Certified bond orders and spin densities of a C₈H₈ anion with one square in the Hubbard model

The neutral parent is C₈H₈, with the SMILES [CH2]C(=C)C1=CC([CH2])=C1. Its eight carbons, numbered in that order, have one π orbital each, and the eight bonds are 1–2–3, 4–5–6–7, 2–4, 4–8 and 6–8. The Hamiltonian is H = −t Σ hᵢⱼ + U Σ nᵢ↑nᵢ↓, where hᵢⱼ = Σσ (c†ᵢσ cⱼσ + h.c.) hops along a bond. Here t = 1 and U = 1, so energies are in units of t.

Consider the lowest state of this finite lattice model with nine π electrons and total spin S = Sᶻ = 1/2, or the equal mixture if there are several. We bound its expectation values of 12 local operators X, such as h₆₇, Sᶻ₅, n₅↑n₅↓ and S₆·S₇. A bond's order is ⟨hᵢⱼ⟩/2.

Bounds are rounded outwards (lower ones down, upper ones up). Ratios and percentages come from the printed numbers.

The Hückel levels are ±2.307, ±1.536, ±0.565 and 0 (twice), so nine free electrons leave an open shell, with three in the two orbitals at 0. A Lanczos vector of spin 1/2 over 3920 determinants shows that the lowest doublet has ⟨H⟩ ≤ −6.4702, against −6.3402 for the best determinant found, a correlation energy of 0.1300. So that doublet's ⟨X⟩ lies between the least and greatest values over all moments that obey its ceiling on ⟨H⟩, make ⟨A†B⟩ a positive semidefinite matrix, and have ⟨A†Z⟩ = 0 for Z = Σnᵢ − 9 and the total Sᶻ − 1/2 and S⁺. They are also invariant under the four permutations of the atoms that preserve H. A and B run over 1, cᵢσ, nᵢ, nᵢ↑nᵢ↓, cᵢ↑cᵢ↓ and the spins Sᵢ and the families below, together with adjoints, spin-rotated images and i ↔ j.

level | added | moments | ⟨H⟩ ≥ | room under the ceiling | room/correlation energy | seconds for all X
1 | nᵢ↓cᵢ↑ on the 8 atoms | 331 | −6.7018 | 0.2316 | 178% | 3.1
2 | Sᶻᵢcⱼ↑ + S⁻ᵢcⱼ↓ on the 8 bonds | 628 | −6.5926 | 0.1224 | 94% | 11
3 | Sᶻᵢcₖ↑ + S⁻ᵢcₖ↓ on the 9 pairs i, k two bonds apart; c†ᵢσ cⱼσ′ and cᵢσ cⱼσ′ on the 8 bonds; c†ⱼ↓cᵢ↑cᵢ↓ on the 8 bonds | 1922 | −6.5128 | 0.0426 | 33% | 120
4 | stationarity conditions, ⟨[H, A†B]⟩ = 0, true of any eigenstate, for A and B of the form cᵢ↑ or nᵢ↓cᵢ↑ | 1988 | −6.5102 | 0.0400 | 31% | 150

Each end of each interval on ⟨X⟩ has its own verified certificate.

X | level 1 | level 2 | level 3 | level 4 | symmetry-averaged trial state
h₁₂ | [0.94, 1.41] | [1.05, 1.38] | [1.149, 1.340] | [1.206, 1.299] | 1.275
h₂₄ | [0.21, 1.32] | [0.38, 1.19] | [0.544, 1.019] | [0.694, 0.861] | 0.758
h₄₅ | [0.69, 1.29] | [0.84, 1.26] | [0.967, 1.200] | [1.029, 1.135] | 1.110
h₅₆ | [0.41, 1.13] | [0.49, 1.02] | [0.599, 0.909] | [0.709, 0.812] | 0.746
h₆₇ | [0.87, 1.88] | [1.19, 1.85] | [1.412, 1.772] | [1.496, 1.683] | 1.643
h₆₇ − h₅₆ | [−0.17, 1.43] | [0.22, 1.34] | [0.524, 1.161] | [0.690, 0.971] | 0.897
Sᶻ₄ | [−0.21, 0.27] | [−0.18, 0.19] | [−0.094, 0.098] | [−0.055, 0.045] | −0.029
Sᶻ₅ | [−0.17, 0.32] | [−0.10, 0.31] | [−0.032, 0.280] | [−0.023, 0.271] | 0.267
n₁↑n₁↓ | [0.02, 0.60] | [0.07, 0.56] | [0.117, 0.525] | [0.137, 0.497] | 0.484
n₅↑n₅↓ | [0.04, 0.60] | [0.09, 0.57] | [0.133, 0.541] | [0.150, 0.520] | 0.162
S₂·S₄ | [−0.55, 0.55] | [−0.22, 0.04] | [−0.147, −0.001] | [−0.127, −0.014] | −0.062
S₆·S₇ | [−0.62, 0.62] | [−0.47, −0.14] | [−0.408, −0.231] | [−0.347, −0.275] | −0.329

Level 2 proves that bond 6–7 has a higher order than 5–6. No level proves that the spin density on atom 4 is negative, as in the trial state. Subtracting level 4's intervals of h₆₇ and h₅₆ would give [0.684, 0.974], 1.03 times as wide as bounding the difference itself. Stationarity narrows the intervals by 6% for Sᶻ₅ up to 67% for h₅₆.

A worse trial state raises the ceiling. At level 3 the interval for h₅₆ then grows like this:

ceiling raised by | room | interval | width/√room
0 | 0.0426 | [0.599, 0.909] | 1.5
0.04 | 0.0826 | [0.533, 0.964] | 1.5
0.1 | 0.1426 | [0.458, 1.022] | 1.5
0.6 | 0.6426 | [0.090, 1.251] | 1.4

From the first row to the third, the width goes as the room to the power 0.50, near the ½ expected if the least energy at fixed ⟨X⟩ is quadratic in ⟨X⟩.